Cutting planes from counting electrons and coupling spins: 7 electrons in 6 orbitals of the radical B[O] with its B–H3 and B–H4 bonds stretched to 2.30 Å

The radical BH₂O (SMILES B[O]), with its B–H3 and B–H4 bonds stretched from 1.20 to 2.30 Å. Bond lengths in Å: B–O 1.24. We keep 7 electrons in 6 localized ROHF/cc-pVDZ orbitals of the doublet, and freeze the other 8. Filled in the mean field: 1 = sp(O), 2 = π(B–O), 3 = σ(H3–B–H4). Half filled: 4 = s(H3) − s(H4). Empty: 5 = σ*(H3–B–H4), 6 = π*(B–O).

H = Σ h_pq E_pq + ½ Σ (pq|rs)(E_pq E_rs − δ_qr E_ps), where E_pq = a_p†a_q + b_p†b_q, and a and b annihilate up and down electrons. Our bounds are for this finite model, defined by these rounded integrals, with h_pq = h_qp, (pq|rs) = (qp|rs) = (rs|pq) and all others zero. All energies are in millihartree.
h11 = −3400, h22 = −2993, h33 = −1950, h44 = −1670, h55 = −1786, h66 = −2219, h13 = 37, h15 = 91, h26 = 385, h35 = 277
(11|11) = 881, (11|22) = 623, (11|33) = 203, (11|44) = 180, (11|55) = 212, (11|66) = 420, (22|22) = 630, (22|33) = 243, (22|44) = 195, (22|55) = 250, (22|66) = 460, (33|33) = 357, (33|44) = 305, (33|55) = 358, (33|66) = 319, (44|44) = 352, (44|55) = 329, (44|66) = 222, (55|55) = 380, (55|66) = 320, (66|66) = 474
(12|12) = 63, (13|13) = 1, (14|14) = 4, (15|15) = 6, (16|16) = 34, (23|23) = 5, (24|24) = 1, (25|25) = 6, (26|26) = 117, (34|34) = 109, (35|35) = 105, (36|36) = 33, (45|45) = 123, (46|46) = 2, (56|56) = 32
(11|13) = −2, (11|15) = −56, (11|26) = −191, (11|35) = −48, (22|13) = −7, (22|15) = −27, (22|26) = −135, (22|35) = −69, (33|13) = −3, (33|15) = 10, (33|26) = 44, (33|35) = −47, (44|13) = 3, (44|15) = 9, (44|26) = 14, (44|35) = 53, (55|13) = −2, (55|15) = 10, (55|26) = 41, (55|35) = −28, (66|13) = −10, (66|15) = −6, (66|26) = −3, (66|35) = −109
(12|16) = −42, (12|23) = −1, (12|36) = 1, (12|56) = 1, (13|26) = −3, (13|35) = 7, (14|34) = 6, (14|45) = 7, (15|26) = 19, (15|35) = 2, (16|23) = −3, (16|25) = 4, (16|36) = −10, (16|56) = 9, (23|25) = −5, (23|36) = 13, (23|56) = −12, (25|36) = −12, (25|56) = 12, (26|35) = −23, (34|45) = 109, (36|56) = −32

How far can a lower bound on the energy E of the lowest doublet be raised by linear inequalities that can be derived by hand, with no new matrix conditions? The variational 2-RDM (two-electron reduced density matrix) lower bound, or bootstrap, is a semidefinite program. Its unknowns are the one- and two-body moments (expectation values), and it minimizes ⟨H⟩ under conditions that the true state meets. The moments that it finds, the minimizer, need not be those of any state. They can be taken real, and averaged over spin rotations and the changes of orbitals' signs that leave H unchanged. For an open shell, averaging over rotations makes the program smaller but the bound weaker. We start with the sum rules ⟨N⟩ = 7, ⟨E_pq N⟩ = 7⟨E_pq⟩ and ⟨S²⟩ = ¾, and with ⟨O†O⟩ ≥ 0 for every O that removes two electrons (the P condition), adds two (Q) or moves one (G). At each step we try several further conditions, and keep the cheapest that gains at least two thirds as much as the best.

For orbital 1, say, α1 = a1†a1, β1 = b1†b1, α1′ = 1 − α1, n1 = E11, m1 = 2 − n1, q1 = n1 − 1, S1 is its spin, and z1, s1 and d1 project on zero, single and double occupation. A configuration lists the number of electrons in each orbital. The upper bound comes from a trial state, here the lowest doublet eigenvector, at −11212.590. Its main configurations, with their weights rounded down, are 222100 76.5%, 221110 13.2%, 220120 7.1%, 202102 1.3%, 211111 0.65%, 212101 0.33%. Numbers are computed in floating point unless they are called proved. Proved bounds are rounded outwards. Unproved energies and gains can be off by 1 in their last digit, as we round them so that they add up. Working uses the printed numbers, an expectation value given without working uses the unrounded moments, and a 0 may be a small number rounded.

Step 1. P, Q and G give −11219.546, which leaves a gap of 6.956. We show a few of the moments, rounded, in units of 10⁻⁴. We mostly pick ones that differ a lot from the trial state's, or that a test below depends on.
moment | meaning | trial state | minimizer
z2 | π(B–O) empty | 178 | 221
z3 | σ(H3–B–H4) empty | 742 | 985
m3n5 | holes in σ(H3–B–H4) times electrons in σ*(H3–B–H4) | 4378 | 4702
S2·S4 | spin correlation of π(B–O) and orbital 4 | 7 | 115
S3·S5 | spin correlation of σ(H3–B–H4) and σ*(H3–B–H4) | 336 | 184
S4·S6 | spin correlation of orbital 4 and π*(B–O) | −44 | 81
E53² | a pair from σ(H3–B–H4) to σ*(H3–B–H4) | −4805 | −5616
Against the trial state, the minimizer changes the terms of H that move no electrons by +2.52. Among the others, it saves most on moving a pair from σ(H3–B–H4) to σ*(H3–B–H4) (−8.51), then a pair from π(B–O) to π*(B–O) (−3.32), then a pair from σ(H3–B–H4) to π*(B–O) (−2.74).

To find the numbered tests, we scan thousands of simple inequalities at the minimizer, and pick a few that it breaks, favouring short ones with a large estimated gain. For contrast, we sometimes add one that it meets.

(1) The spin of orbital 4 can couple to π(B–O) only while that holds one electron, and S2·S4 is −¾ in a singlet and ¼ in a triplet. So S2·S4 ≤ ¼ s2.
⟨¼ s2 − S2·S4⟩ = ¼(195) − 115 ≈ −66, which is impossible. The trial state gives 20.5. Mixing in 66/86.5 ≈ 76% of the trial state would repair it, so alone it can close at most that much of the gap.

(2) X = α4 + α5 − α3′ takes integer values, so X(X − 1) ≥ 0.
⟨½X(X − 1)⟩ = ⟨α3′ − α3′α4 − α3′α5 + α4α5⟩ = 1371 − 883 − 1114 + 526 = −100, which is impossible. The trial state gives 32. So alone it can close at most 100/132 ≈ 76% of the gap.

(3) W = 3 S3·S4 − 5 S3·S5 vanishes unless σ(H3–B–H4) has an unpaired electron. If only orbital 4 has one too, W ≥ −9/4, and if only 5 has, W ≥ −5/4. If both have, W is −½ in the quartet and −3 or 4 in the doublets. So W ≥ −3 s3.
⟨3 s3 + 3 S3·S4 − 5 S3·S5⟩ = 3(774) + 3(−596) − 5(184) = −386, which is impossible. The trial state gives 269. So alone it can close at most 386/655 ≈ 59% of the gap.

(4) The spin of π*(B–O) can't pair fully with π(B–O) and σ*(H3–B–H4) at once. They have spin j ≤ 1, and its product with a spin ½ is at least −(j + 1)/2. So S6·(S2 + S5) ≥ −s6.
⟨s6 + S2·S6 + S5·S6⟩ = 65 + (−32) + (−12) = 21, so it holds. The trial state gives 52.

A triangle inequality says that the probabilities of an occupation pattern on three spin orbitals and of its opposite have a nonnegative sum.
A condition's cost is its number of Lagrange multipliers: one for an equation or inequality, and r(r + 1)/2 for each spin block with r rows, which makes 2034 for P, Q and G. Its gain is the rise in the bound when we add it and solve again.
condition | cost | gain
(1) alone | 1 | 0.209
(2) alone | 1 | 0.872
(3) alone | 1 | 0.176
(2) for every choice of orbitals | 20 | 0.933
(1) for every choice of orbitals | 30 | 0.715
(4) for every choice of orbitals | 60 | 0.000
(3) for every choice of orbitals | 120 | 0.586
all triangle inequalities | 440 | 1.275
We keep (2) alone, and the gap falls to 6.084.

Step 2.
moment | meaning | trial state | minimizer
d6 | π*(B–O) doubly occupied | 187 | 262
m2n6 | holes in π(B–O) times electrons in π*(B–O) | 824 | 1041
q4n6 | excess electrons in orbital 4 times electrons in π*(B–O) | 0 | 177
S3·S4 | spin correlation of σ(H3–B–H4) and orbital 4 | −773 | −463
E53² | a pair from σ(H3–B–H4) to σ*(H3–B–H4) | −4805 | −5666

(5) An orbital that is empty or doubly occupied acts as a spin ½ (Anderson's pseudospin), which adding a pair flips. W = ¼[(n4 − 1)(n6 − 1) + (E46² + E64²)] is a product of the pseudospins of orbital 4 and π*(B–O). It is ¼ or −¾ if neither is singly occupied, and otherwise 0. So W ≤ ¼(1 − s4).
⟨¼(1 − s4) − W⟩ = ⟨¼ + ¼ q4 − ¼ s4 − ¼ q4n6 − ½ E64²⟩ = 2500 + ¼(32) − ¼(9966) − ¼(177) − ½(15) ≈ −35, which is impossible. The trial state gives 0.

(6) X = β1′ + α2′ + β2′ − α6 takes integer values, so X(X − 1) ≥ 0.
⟨½X(X − 1)⟩ = ⟨α6 + β1′α2′ + β1′β2′ − β1′α6 + α2′β2′ − α2′α6 − β2′α6⟩ = 293 + 4 + 3 − 11 + 210 − 271 − 250 = −22, which is impossible. The trial state gives 6.2. So alone it can close at most 22/28.2 ≈ 78% of the gap.

(7) W = S5·S6 − S4·S6 vanishes unless π*(B–O) has an unpaired electron. If only orbital 5 has one too, W ≥ −¾, and if only 4 has, W ≥ −¼. If both have, W is 0 in the quartet and ±½√3 in the doublets. So, rounding down, W ≥ −⅞ s6.
⟨⅞ s6 + S5·S6 − S4·S6⟩ = ⅞(62) + (−57) − 66 ≈ −69, which is impossible. The trial state gives 107. So alone it can close at most 69/176 ≈ 39% of the gap.

condition | cost | gain
(5) alone | 1 | 0.143
(6) alone | 1 | 0.192
(7) alone | 1 | 0.039
(5) for every choice of orbitals | 30 | 0.161
(1) for every choice of orbitals | 30 | 0.092
(6) for every choice of orbitals | 60 | 0.304
(7) for every choice of orbitals | 120 | 0.096
all triangle inequalities | 440 | 0.403
The last addition has cut the gain of (1) for every choice of orbitals from 0.715 to 0.092. We keep (6) for every choice of orbitals, and the gap falls to 5.780.

Step 3.
moment | meaning | trial state | minimizer
d6 | π*(B–O) doubly occupied | 187 | 258
S3·S4 | spin correlation of σ(H3–B–H4) and orbital 4 | −773 | −459
S4·S5 | spin correlation of orbital 4 and σ*(H3–B–H4) | −548 | −317
S4·S6 | spin correlation of orbital 4 and π*(B–O) | −44 | 84
E53² | a pair from σ(H3–B–H4) to σ*(H3–B–H4) | −4805 | −5675

(8) Let F be the part of H on σ(H3–B–H4), orbital 4 and σ*(H3–B–H4), with the mean field of electrons outside (2 in orbital 1, 2 in orbital 2), which makes h33 = −1064, h44 = −925, h55 = −874, h34 = 0, h35 = 48 and h45 = 0.
Diagonalizing it for each number of electrons and spin that can occur there, and rounding down to eighths, shows that F is at least: (0, 0) 0, (1, ½) −1075.5, (2, 0) −1824.875, (2, 1) −1793.375, (3, ½) −2282.625, (3, 3/2) −2208, (4, 0) −2319, (4, 1) −2254.875, (5, ½) −1998.625, (6, 0) −1343.
With X = n3 + n4 + n5 − 3 and T = S3 + S4 + S5, it follows that F ≥ L = −2238.375 − 247 X + 166 X² − 59 T². This is a subsystem constraint.
As plain numbers, the minimizer has ⟨F⟩ = −2282.56, ⟨X⟩ = 0.0009, ⟨X²⟩ = 0.0051 and ⟨T²⟩ = 0.7462, so ⟨F − L⟩ = −2282.56 + 2238.375 + 247(0.0009) − 166(0.0051) + 59(0.7462) ≈ −0.78, which is impossible. The trial state gives 2.08. So alone it can close at most 0.78/2.86 ≈ 27% of the gap.

(9) The spin of orbital 4 can couple to π*(B–O) only while that holds one electron. So S4·S6 ≤ ¼ s6.
⟨¼ s6 − S4·S6⟩ = ¼(69) − 84 ≈ −67, which is impossible. The trial state gives 72. So alone it can close at most 67/139 ≈ 48% of the gap.

(10) X = β2′ + β4 + α6 − α2′ − β6 takes integer values, so X(X − 1) ≥ 0.
⟨½X(X − 1)⟩ = ⟨α2′ + β6 − α2′β2′ − α2′β4 + β2′β4 − α2′α6 + β2′α6 + α2′β6 − β2′β6 + β4α6 − β4β6 − α6β6⟩ = 279 + 293 − 221 − 196 + 114 − 269 + 243 + 243 − 269 + 135 − 191 − 258 = −97, which is impossible. The trial state gives 103. So alone it can close at most 97/200 ≈ 48% of the gap.

condition | cost | gain
(8) alone | 1 | 0.138
(9) alone | 1 | 0.027
(10) alone | 1 | 0.094
(8), (9) and (10) | 3 | 0.227
(9) for every choice of orbitals | 30 | 0.197
(5) for every choice of orbitals | 30 | 0.041
(10) for every choice of orbitals | 60 | 0.094
all triangle inequalities | 440 | 0.178
We keep (8), (9) and (10), and the gap falls to 5.553.

Step 4.
moment | meaning | trial state | minimizer
d6 | π*(B–O) doubly occupied | 187 | 261
S3·S4 | spin correlation of σ(H3–B–H4) and orbital 4 | −773 | −469
S3·S6 | spin correlation of σ(H3–B–H4) and π*(B–O) | −5 | 47
E53² | a pair from σ(H3–B–H4) to σ*(H3–B–H4) | −4805 | −5581
E54² | a pair from orbital 4 to σ*(H3–B–H4) | 0 | −52
Against the trial state, the minimizer changes the terms of H that move no electrons by −2.12. Among the others, it saves most on moving a pair from σ(H3–B–H4) to σ*(H3–B–H4) (−8.15), then a pair from σ(H3–B–H4) to π*(B–O) (−3.13), then two electrons from π(B–O) and σ(H3–B–H4) to σ*(H3–B–H4) and π*(B–O) (−2.76).

(11) W = ¼[(n4 − 1)(n5 − 1) + (E45² + E54²)] is a product of the pseudospins of orbital 4 and σ*(H3–B–H4). It is ¼ or −¾ if neither is singly occupied, and otherwise 0. So W ≥ −¾(1 − s4).
⟨¾(1 − s4) + W⟩ = ⟨¾ − ¼ q4 − ¾ s4 + ¼ q4n5 + ½ E54²⟩ = 7500 − ¼(29) − ¾(9968) + ¼(−32) + ½(−52) = −17.25, which is impossible. The trial state gives 0.

(12) W = S5·S6 − 2 S3·S6 vanishes unless π*(B–O) has an unpaired electron. If only orbital 5 has one too, W ≥ −¾, and if only 3 has, W ≥ −½. If both have, W is −¼ in the quartet and ¼ ± ½√7 in the doublets. So, rounding down, W ≥ −(9/8) s6.
⟨(9/8) s6 + S5·S6 − 2 S3·S6⟩ = (9/8)(70) + (−46) − 2(47) ≈ −61, which is impossible. The trial state gives 101. So alone it can close at most 61/162 ≈ 38% of the gap.

(13) The spin of σ(H3–B–H4) can couple to π*(B–O) only while that holds one electron. So S3·S6 ≤ ¼ s6.
⟨¼ s6 − S3·S6⟩ = ¼(70) − 47 = −29.5, which is impossible. The trial state gives 33. So alone it can close at most 29.5/62.5 ≈ 47% of the gap.

condition | cost | gain
(11) alone | 1 | 0.018
(12) alone | 1 | 0.063
(13) alone | 1 | 0.054
(11) for every choice of orbitals | 30 | 0.018
(13) for every choice of orbitals | 30 | 0.090
(5) for every choice of orbitals | 30 | 0.043
(12) for every choice of orbitals | 120 | 0.082
all triangle inequalities | 440 | 0.088
We keep (12) alone, and the gap falls to 5.490.

Step 5.
moment | meaning | trial state | minimizer
m2n6 | holes in π(B–O) times electrons in π*(B–O) | 824 | 1032
m3n6 | holes in σ(H3–B–H4) times electrons in π*(B–O) | 206 | 580
S3·S4 | spin correlation of σ(H3–B–H4) and orbital 4 | −773 | −464
S4·S5 | spin correlation of orbital 4 and σ*(H3–B–H4) | −548 | −325
E53² | a pair from σ(H3–B–H4) to σ*(H3–B–H4) | −4805 | −5603

(14) X = α2′ + α3′ − α6 takes integer values, so X(X − 1) ≥ 0.
⟨½X(X − 1)⟩ = ⟨α6 + α2′α3′ − α2′α6 − α3′α6⟩ = 298 + 98 − 271 − 138 = −13, which is impossible. The trial state gives 6.5. So alone it can close at most 13/19.5 ≈ 67% of the gap.

condition | cost | gain
(14) alone | 1 | 0.038
(14) for every choice of orbitals | 20 | 0.038
(13) for every choice of orbitals | 30 | 0.028
all triangle inequalities | 440 | 0.097
We keep all triangle inequalities, and the gap falls to 5.393.

Erdahl's T1 condition is ⟨O†O + OO†⟩ ≥ 0 for any sum O of products of three annihilators. The three-body terms cancel. T2 is like T1, but for products of a creator followed by two annihilators. T2′ extends T2 by letting each of its two squares add its own single annihilators, on any of the same orbitals, to O.
These five additions cost 505, and close 22% of the gap. Leaving out each addition in turn would lose 0.000, 0.099, 0.171, 0.072 and 0.097. So (2) could now be dropped. For comparison, P, Q and G would leave 1.012 with all of T1 at a cost of 2695, or 0.085 with all of T2′ at a cost of 30201. On top of all of T2′, our inequalities would add next to nothing.

For the member of the multiplet with Sz = S, which S₊ annihilates, instead of the average over rotations, P, Q and G alone would cost 5772 and leave an energy gap of 3.137.

For the conditions that we kept, the Lagrange multipliers write H as a constant plus terms with nonnegative expectation values (a sum-of-squares certificate, too long to print). Rounding them and the trial state, checking in exact arithmetic and rounding the result outwards proves −11217.983 ≤ E ≤ −11212.589.
Evaluating the certificate in the trial state shows where the remaining gap is, rounded so as to add up: 1.346 in P, 0.824 in Q, 2.253 in G, 0.131 in (6) for every choice of orbitals, 0.525 in (8), (9) and (10), 0.207 in (12) and 0.107 in all triangle inequalities. The other condition has under 0.001.